Ternary alloy on the tetragonal lattice of chains: how to share the energy among clusters

The infinite tetragonal lattice of chains consists of the integer points (x, y, z), with metric R² = 3x² + 3y² + z². Each site holds an atom X, Y or Z. An X or Y has the energy −μ, and a pair of them has V, labelled by its symmetry class and species. Z has no energy.

class | R² | example | pairs per site
1 | 1 | (0,0,0) to (0,0,1) | 1
2 | 3 | (0,0,0) to (1,0,0) | 2

Bound the ground-state energy per site, E₀, for (V₁_XX, V₁_YY, V₁_XY, V₂_XX, V₂_YY, V₂_XY, μ_X, μ_Y) = (20, 4, 11, −1, 7, −6, 16, 2), (8, 2, 6, 4, 1, −3, 9, 3) and (12, 8, −11, −7, 11, 5, 15, 7).

With θ and P the fractions of sites and of ordered pairs that hold those species, the energy per site is E = V₁_XX P₁_XX + V₁_YY P₁_YY + 2V₁_XY P₁_XY + 2V₂_XX P₂_XX + 2V₂_YY P₂_YY + 4V₂_XY P₂_XY − μ_X θ_X − μ_Y θ_Y. If a cluster's energy ε averages to E over its symmetry images, then E₀ ≥ min ε. Equal shares divide each coefficient by the number of such terms in the cluster. Optimized shares, from a linear program, move weight between terms that are congruent under the lattice's symmetries. Consistent marginals also allow differences of congruent products that are not in H, which average to zero too. Every bound is checked exactly on all states. The clusters need not be nested, and a site's letter also stands for its value.

sites | cluster | terms in θ_X, θ_Y, P₁_XX, P₁_YY, P₁_XY, P₂_XX, P₂_YY, P₂_XY | states up to symmetry
4 | a (0,0,0), b (1,0,0), c (0,0,1), d (1,0,1) | 4, 4, 2, 2, 4, 2, 2, 4 | 27
5 | a (0,0,−1), b (−1,0,0), c (0,0,0), d (1,0,0), e (0,0,1) | 5, 5, 2, 2, 4, 2, 2, 4 | 108
6 | a (0,0,0), b (1,0,0), c (0,0,1), d (1,0,1), e (0,0,2), f (1,0,2) | 6, 6, 4, 4, 8, 3, 3, 6 | 216
8 | a (0,0,0), b (1,0,0), c (0,1,0), d (1,1,0), e (0,0,1), f (1,0,1), g (0,1,1), k (1,1,1) | 8, 8, 4, 4, 8, 8, 8, 16 | 549

The 4-site cluster can be checked by hand. The table below lists its states up to symmetry, with their sums of the terms in θ_X, θ_Y, P₁_XX, P₁_YY, P₁_XY, P₂_XX, P₂_YY, P₂_XY, and their energies.
For (20, 4, 11, −1, 7, −6, 16, 2), equal shares for (θ_X, θ_Y, P₁_XX, P₁_YY, P₁_XY, P₂_XX, P₂_YY, P₂_XY) are (−4, −1/2, 10, 2, 11/2, −1, 7, −6), which gives ε₁ ≥ −21/2.
For (8, 2, 6, 4, 1, −3, 9, 3), equal shares are (−9/4, −3/4, 4, 1, 3, 4, 1, −3), which gives ε₂ ≥ −7.
For (12, 8, −11, −7, 11, 5, 15, 7), equal shares are (−15/4, −7/4, 6, 4, −11/2, −7, 11, 5), which gives ε₃ ≥ −87/4.

abcd | sums of its terms | 2ε₁ | 4ε₂ | 4ε₃
ZZZZ | 0, 0, 0, 0, 0, 0, 0, 0 | 0 | 0 | 0
ZZZX | 1, 0, 0, 0, 0, 0, 0, 0 | −8 | −9 | −15
ZZZY | 0, 1, 0, 0, 0, 0, 0, 0 | −1 | −3 | −7
ZZXX | 2, 0, 0, 0, 0, 1, 0, 0 | −18 | −2 | −58
ZZXY | 1, 1, 0, 0, 0, 0, 0, 1 | −21 | −24 | −2
ZZYY | 0, 2, 0, 0, 0, 0, 1, 0 | 12 | −2 | 30
ZXZX | 2, 0, 1, 0, 0, 0, 0, 0 | 4 | −2 | −6
ZXZY | 1, 1, 0, 0, 1, 0, 0, 0 | 2 | 0 | −44
ZXXZ | 2, 0, 0, 0, 0, 0, 0, 0 | −16 | −18 | −30
ZXXX | 3, 0, 1, 0, 0, 1, 0, 0 | −6 | 5 | −49
ZXXY | 2, 1, 0, 0, 1, 0, 0, 1 | −18 | −21 | −39
ZXYZ | 1, 1, 0, 0, 0, 0, 0, 0 | −9 | −12 | −22
ZXYX | 2, 1, 1, 0, 0, 0, 0, 1 | −9 | −17 | 7
ZXYY | 1, 2, 0, 0, 1, 0, 1, 0 | 15 | 1 | −7
ZYZY | 0, 2, 0, 1, 0, 0, 0, 0 | 2 | −2 | 2
ZYXX | 2, 1, 0, 0, 1, 1, 0, 0 | −8 | 7 | −87
ZYXY | 1, 2, 0, 1, 0, 0, 0, 1 | −18 | −23 | 7
ZYYZ | 0, 2, 0, 0, 0, 0, 0, 0 | −2 | −6 | −14
ZYYX | 1, 2, 0, 0, 1, 0, 0, 1 | −11 | −15 | −31
ZYYY | 0, 3, 0, 1, 0, 0, 1, 0 | 15 | −1 | 39
XXXX | 4, 0, 2, 0, 0, 2, 0, 0 | 4 | 28 | −68
XXXY | 3, 1, 1, 0, 1, 1, 0, 1 | −8 | 2 | −58
XXYY | 2, 2, 0, 0, 2, 1, 1, 0 | 16 | 20 | −72
XYXY | 2, 2, 1, 1, 0, 0, 0, 2 | −18 | −28 | 36
XYYX | 2, 2, 0, 0, 2, 0, 0, 2 | −20 | −24 | −48
XYYY | 1, 3, 0, 1, 1, 0, 1, 1 | 6 | −10 | 22
YYYY | 0, 4, 0, 2, 0, 0, 2, 0 | 32 | 4 | 92

For (20, 4, 11, −1, 7, −6, 16, 2), take species Y where 2x + 2y + z ≡ 0 mod 4; species X for 2; otherwise species Z (4-site cell). Its moments (θ_X, θ_Y, P₁_XX, P₁_YY, P₁_XY, P₂_XX, P₂_YY, P₂_XY) are (1/4, 1/4, 0, 0, 0, 0, 0, 1/4), so E₀ ≤ −21/2. The table gives a lowest state of each cluster under equal shares, and its lower bounds. Gaps, in brackets, are relative to the ordering energy (a uniformly random configuration’s energy minus this one’s), −20/9 + 21/2 = 149/18. An entry “same” repeats the bound to its left.

sites | lowest state | equal | optimized | marginals
4 | ZZXY | −21/2 | same | same
5 | ZXYXZ | −94/5 (100.3%) | −38/3 (26%) | −21/2
6 | XYZZXY | −14 (42%) | −21/2 | same
8 | ZZZZXYYX | −21/2 | same | same

So E₀ = −21/2. On 5 sites equal shares pick ZXYXZ, which, averaged over the cluster's symmetries, gives ⟨bˣ⟩ = 1 but ⟨aˣ⟩ = 0 (aˣ is 1 if a holds X, and otherwise 0), although these are congruent. On 5 sites optimized shares still allow ZYXYZ (1/3), XZZZX (1/3) and YXYXY (1/3), which give ⟨aˣbʸ⟩ = 0 but ⟨aʸbˣ⟩ = 1/3.

For (8, 2, 6, 4, 1, −3, 9, 3), take species Y where x + y ≡ 0 mod 2; otherwise species X (2-site cell). Its moments are (1/2, 1/2, 1/2, 1/2, 0, 0, 0, 1/2), so E₀ ≤ −7. Gaps, in brackets, are relative to the ordering energy, −16/9 + 7 = 47/9.

sites | lowest state | equal | optimized | marginals
4 | XYXY | −7 | same | same
5 | ZXYXZ | −51/5 (61%) | −22/3 (6.4%) | −7
6 | XYZZXY | −8 (19%) | −7 | same
8 | XYYXXYYX | −7 | same | same

So E₀ = −7.

For (12, 8, −11, −7, 11, 5, 15, 7), take species Y where 2x + 2y + z ≡ 0 mod 4; species Z for 2; otherwise species X (4-site cell). Its moments are (1/2, 1/4, 0, 0, 1/4, 1/2, 0, 0), so E₀ ≤ −87/4. Gaps, in brackets, are relative to the ordering energy, −40/9 + 87/4 = 623/36. Consistent marginals gain nothing over optimized shares on these clusters.

sites | lowest state | equal | optimized
4 | ZYXX | −87/4 | same
5 | YXXXY | −184/5 (87%) | −87/4
6 | XXZYXX | −26 (25%) | −87/4
8 | ZYYZXXXX | −87/4 | same

So E₀ = −87/4. On 5 sites equal shares pick YXXXY, which gives ⟨bʸ⟩ = 0 but ⟨aʸ⟩ = 1.

The linear programs for the two largest clusters took 0.07 s on 6 sites and 0.1 s on 8 sites.